Stark shift of 3-bromopropyne at 2 kV/cm

Treat 3-bromopropyne (SMILES C#CCBr) as a rigid rotor with principal axes a, b and c, ignoring nuclear spin. Its calculated dipole (B3LYP/def2-SVPD) is 1.42 D along the a axis and 0.98 D along the b axis. With no angular momentum about the field, a state is a function of the field's direction n = (x, y, z) in the frame (a, b, c). In GHz, with its rounded rotational constants, a coupling of 0.5034 per D·kV/cm and L = −i n×∇ on the unit sphere,

H = 21.3 L_x² + 2.1 L_y² + 1.93 L_z² − 1.43x − 0.99y.

Bound its lowest eigenvalue E, and how well 2 kV/cm orients the dipole. All claims are about this model, not about experiment.

Bounds, including derived ones and any figure marked "at least", are rounded outwards (lower ones down, upper ones up), and the field term's minimum is rounded down. Gaps and percentages come from the printed bounds.

The field term alone gives E ≥ −1.73926. To use the kinetic energy, take Barta's bound E ≥ min Hψ/ψ with ψ = exp(k·n). The linear part of this local energy is (4.03k_x − 1.43)x + (23.23k_y − 0.99)y, when k_z = 0, and the rest is −21.3(n×k)_x² − 2.1(n×k)_y² − 1.93(n×k)_z². Cancelling the linear part, with k ≈ (0.355, 0.0426, 0), proves E ≥ −0.304. The better choice k = (0.32, 0.042, 0) has

Hψ/ψ ≈ −0.1404x − 0.01434y − 0.0034x² + 0.05188xy − 0.19763y² − 0.25261z².

Add 0.2527(x² + y² + z² − 1), which is zero, and complete the squares:

0.2493(x + 0.1041y − 0.2816)² + 0.05237(y + 0.002565)² + 8.68×10⁻⁵ z² − 0.27247.

Done in exact fractions, this gives E ≥ −0.2725.

From above, k = (0.343, 0.042, 0) has |⟨n⟩| = coth 2|k| − 1/(2|k|) = 0.2233572, with |k| = 0.3455619, and energy (0.2233572/0.3455619)(2.015·0.343² + 11.615·0.042² − 1.43·0.343 − 0.99·0.042). Hence E ≤ −0.17743.

For a convergent ladder, keep the spherical harmonics up to J, and within the rest replace the field term by its minimum, about −1.73926. That lowers H and leaves only shell J + 1 coupled; higher shells lie above 1.93(J + 2)(J + 3) − 1.73926. At J = 0 the coupled levels solve E = −1.43²/[3(2.291 − E)] − 0.99²/[3(21.491 − E)], the rest of shell 1 lies at 21.661, and the bound is the least of all these.

J | lower | Ritz (upper) | gap/|E| | time
0 | −0.29 | 0 | 163% | 5 ms
1 | −0.1782 | −0.1760 | 1.2% | 5 ms
2 | −0.1778765 | −0.1778730 | 0.0020% | 6 ms
3 | −0.17787630 | −0.17787629 | 5.6×10⁻⁶% | 7 ms

So the exponentials miss E by 53% from below and 0.25% from above, and the ladder passes them at J = 1 and J = 2. Second-order perturbation theory, −(1.43²/4.03 + 0.99²/23.23)/3 = −0.18320, is too low by at least 0.0053. Harmonic libration about the field, with quanta 2.591 and 5.380, gives half their sum less 1.73926, or 2.2462, too high by at least 2.4. Taken alone, the dipole along a gives [−0.16427, −0.16426] and the dipole along b gives [−0.014060, −0.014059]; their sum is too low by at least 0.00044.

E is concave in the field, and its slope against the relative field is −√(1.43² + 0.99²)⟨cos⟩, for the angle between dipole and field. At 1.98 and 2.02 kV/cm it is at least −0.174434 and −0.18135, against at most −0.177876 midway. So (−0.174434 + 0.177876)/0.01 ≤ √(1.43² + 0.99²)⟨cos⟩ ≤ (−0.177876 + 0.18135)/0.01, and for 3-bromopropyne ⟨cos⟩ lies in [0.1979, 0.1998]. The last Ritz state has ⟨n⟩ = (0.223, 0.027, 0), uncertified, for a dipole along (0.822, 0.569, 0). The next eigenvalue of this H, 4.03 above E without a field, lies in [4.118706, 4.118707] by the last row's matrices, which is 4.29658 to 4.29659 above it.

Gaps and ratios use the printed bounds unless stated. Intermediate decimals and uncertified values are each rounded from full precision. The comparisons with E use the table's best bounds, which are tighter than the worked exponentials'.